Handy–Bessis bounds for the potential −3/r + r⁴ (three dimensions, ℓ = 3)

A particle in three dimensions has H = p² + V(r), with V = −3/r + r⁴ and ħ = 2m = 1. Its angular momentum is ℓ = 3. Bound the lowest level of this sector, E₀.

Bounds, including derived ones, are rounded outwards (lower ones down, upper ones up). Widths come from the printed numbers.

The reduced radial function u obeys −u″ + Uu = Eu, with U = 12r⁻² − 3r⁻¹ + r⁴, and vanishes at the origin like r⁴. The lowest state has no node, so μₜ = ∫rᵗ Gu dr, with G = r⁴, are the moments of a positive measure. For a test function Gh, (H − E)Gh = GR with
  R = −h″ − 8r⁻¹h′ + (r⁴ − 3r⁻¹ − E)h.
At E = E₀, ∫GRu dr = 0. Taking h = rᵗ gives
  μₜ₊₄ − Eμₜ − 3μₜ₋₁ − t(t + 7)μₜ₋₂ = 0
With μ₀ = 1, in terms of E, μ₁, μ₋₁, μ₂ and μ₃,
  μ₄ = E + 3μ₋₁
  μ₅ = 3 + Eμ₁ + 8μ₋₁
  μ₆ = 18 + 3μ₁ + Eμ₂
  μ₇ = 30μ₁ + 3μ₂ + Eμ₃

Their Hankel matrix must be positive, also when weighted by r⁻¹. For instance,
  μ₂μ₄ − μ₃² = Eμ₂ + 3μ₂μ₋₁ − μ₃² ≥ 0
  μ₃μ₅ − μ₄² = −E² + 3μ₃ − 6Eμ₋₁ + Eμ₁μ₃ + 8μ₃μ₋₁ − 9μ₋₁² ≥ 0
Where that fails, some h has R > 0, which the integral above forbids at E₀. At E = 11.7,
  h = r⁴ − 10r³ + 38r² − 64.9r + 42.02
  h′ = 4r³ − 30r² + 76r − 64.9
  h″ = 12r² − 60r + 76
  R = r⁸ − 10r⁷ + 38r⁶ − 64.9r⁵ + 30.32r⁴ + 114r³ − 458.6r² + 945.33r − 980.934 + 393.14r⁻¹
R is positive for r > 0, with minimum 0.12 at r ≈ 2.15. As h > 0 too, the local energy E + R/h exceeds E, and E₀ > 11.7 (Barta).
At E = 12.8,
  h = r⁶ − 12.8r⁵ + 65.5r⁴ − 166.7r³ + 207.7r² − 92.36r − 15.25
  h′ = 6r⁵ − 64r⁴ + 262r³ − 500.1r² + 415.4r − 92.36
  h″ = 30r⁴ − 256r³ + 786r² − 1000.2r + 415.4
  R = r¹⁰ − 12.8r⁹ + 65.5r⁸ − 166.7r⁷ + 194.9r⁶ + 68.48r⁵ − 893.25r⁴ + 2705.26r³ − 5040.46r² + 5560.108r − 3266.32 + 784.63r⁻¹
R is positive for r > 0, with minimum 0.071 at r ≈ 2.24. Here h changes sign at r ≈ 2.41. Kept only where h < 0, so that hR < 0, the test function is a trial state of energy below E, so E₀ < 12.8.
The table has the best bounds found as more moments are used, each with an exactly checked h. Diagonalization guides the search for E. The interval's width is relative to the first excitation energy in this sector, E₁ − E₀ ≈ 10.5.

moments up to | matrix size | E₀ | width | seconds
r⁴ | 3 | none | — | 0.02
r⁶ | 4 | ≥ 8.9 | — | 0.04
r⁸ | 5 | [12.0, 19.4] | 0.70 | 0.05
r¹⁰ | 6 | [12.15, 12.75] | 0.057 | 0.06
r¹² | 7 | [12.607, 12.75] | 0.014 | 0.05
r¹⁴ | 8 | [12.613, 12.638] | 0.0024 | 0.07
r¹⁶ | 9 | [12.6301, 12.6348] | 4.5×10⁻⁴ | 0.1
r²⁰ | 11 | [12.63156, 12.63172] | 1.5×10⁻⁵ | 0.2
r²⁴ | 13 | [12.6316398, 12.6316440] | 4.0×10⁻⁷ | 0.2
r²⁸ | 15 | [12.6316421, 12.6316423] | 1.9×10⁻⁸ | 0.3

With moments up to r¹⁰: without the matrix weighted by r⁻¹, only E₀ ≥ 7.6 is found. Any positive factor may multiply both the measure and the test function, which changes the recursion. With moments up to r¹⁰, and factors scaled to the diagonalized state's size:

factor | E₀ | width
exp(−1.3r) | [12.55, 13.04] | 0.047
exp(−3r) | [12.34, 12.71] | 0.035
exp(−10r) | [8.4, 19.8] | 1.1
exp(−0.5r²) | [12.614, 12.70] | 0.0082
exp(−r²) | [12.619, 12.645] | 0.0025
exp(−3r²) | [−121.4, 15.0] | 13

With the factor exp(−r²),
  R = −h″ + (4r − 8r⁻¹)h′ + (r⁴ − 4r² + 18 − 3r⁻¹ − E)h
  μₜ₊₄ − 4μₜ₊₂ + [2(2t + 9) − E]μₜ − 3μₜ₋₁ − t(t + 7)μₜ₋₂ = 0
At E = 12.55,
  h = r⁴ − 6.3r³ + 12.6r² − 11.1r + 10.3
  h′ = 4r³ − 18.9r² + 25.2r − 11.1
  h″ = 12r² − 37.8r + 25.2
  R = r⁸ − 6.3r⁷ + 8.6r⁶ + 14.1r⁵ − 18.65r⁴ − 68.535r³ + 103.17r² + 46.305r − 137.365 + 57.9r⁻¹
R is positive for r > 0, with minimum 0.050 at r ≈ 1.61. Also h > 0, so E₀ > 12.55.
At E = 12.8,
  h = r⁴ + 400r³ − 900r² + 870r − 2540
  h′ = 4r³ + 1200r² − 1800r + 870
  h″ = 12r² + 2400r − 1800
  R = r⁸ + 400r⁷ − 904r⁶ − 730r⁵ + 1081.2r⁴ + 3397r³ − 2964r² − 1296r + 382 + 660r⁻¹
R is positive for r > 0, with minimum 6.9 at r ≈ 1.74. Here h changes sign at r ≈ 2.42, so E₀ < 12.8.

moments up to | E₀ with this factor | width | seconds
r⁴ | none | — | 0.02
r⁶ | [11.6, 12.88] | 0.12 | 0.04
r⁸ | [12.57, 12.78] | 0.020 | 0.04
r¹⁰ | [12.619, 12.645] | 0.0025 | 0.06
r¹² | [12.6293, 12.6326] | 3.1×10⁻⁴ | 0.07
r¹⁴ | [12.63158, 12.63200] | 4.0×10⁻⁵ | 0.09
r¹⁶ | [12.631597, 12.631648] | 4.9×10⁻⁶ | 0.1
r²⁰ | [12.6316418, 12.6316426] | 7.6×10⁻⁸ | 0.2

Together, these bounds put E₀ in [12.6316421, 12.6316423].

Let E* be the lowest level for ℓ = 4. With test functions r⁵ exp(−r²) h,
  R = −h″ + (4r − 10r⁻¹)h′ + (r⁴ − 4r² + 22 − 3r⁻¹ − E)h
  μₜ₊₄ − 4μₜ₊₂ + [2(2t + 11) − E]μₜ − 3μₜ₋₁ − t(t + 9)μₜ₋₂ = 0
  μ₄ = −22 + E + 3μ₋₁ + 4μ₂
  μ₅ = 3 − 26μ₁ + Eμ₁ + 10μ₋₁ + 4μ₃
  μ₆ = −66 + 4E + 3μ₁ + 12μ₋₁ − 14μ₂ + Eμ₂
At E = 17.17,
  h = r⁴ − 6.1r³ + 12r² − 10.73r + 9.5
  h′ = 4r³ − 18.3r² + 24r − 10.73
  h″ = 12r² − 36.6r + 24
  R = r⁸ − 6.1r⁷ + 8r⁶ + 13.67r⁵ − 17.67r⁴ − 62.743r³ + 82.26r² + 88.8541r − 185.925 + 78.8r⁻¹
R is positive for r > 0, with minimum 0.019 at r ≈ 1.69. Also h > 0, so E* > 17.17.
At E = 17.5,
  h = r² − 1.8r − 1.8
  h′ = 2r − 1.8
  h″ = 2
  R = r⁶ − 1.8r⁵ − 5.8r⁴ + 7.2r³ + 19.7r² − 18.3r − 24.7 + 23.4r⁻¹
R is positive for r > 0, with minimum 0.13 at r ≈ 1.20. Here h changes sign at r ≈ 2.52, so E* < 17.5.
Moments up to r²⁰ put E* in [17.2089023, 17.2089033], and E* − E₀ in [4.5772600, 4.5772612].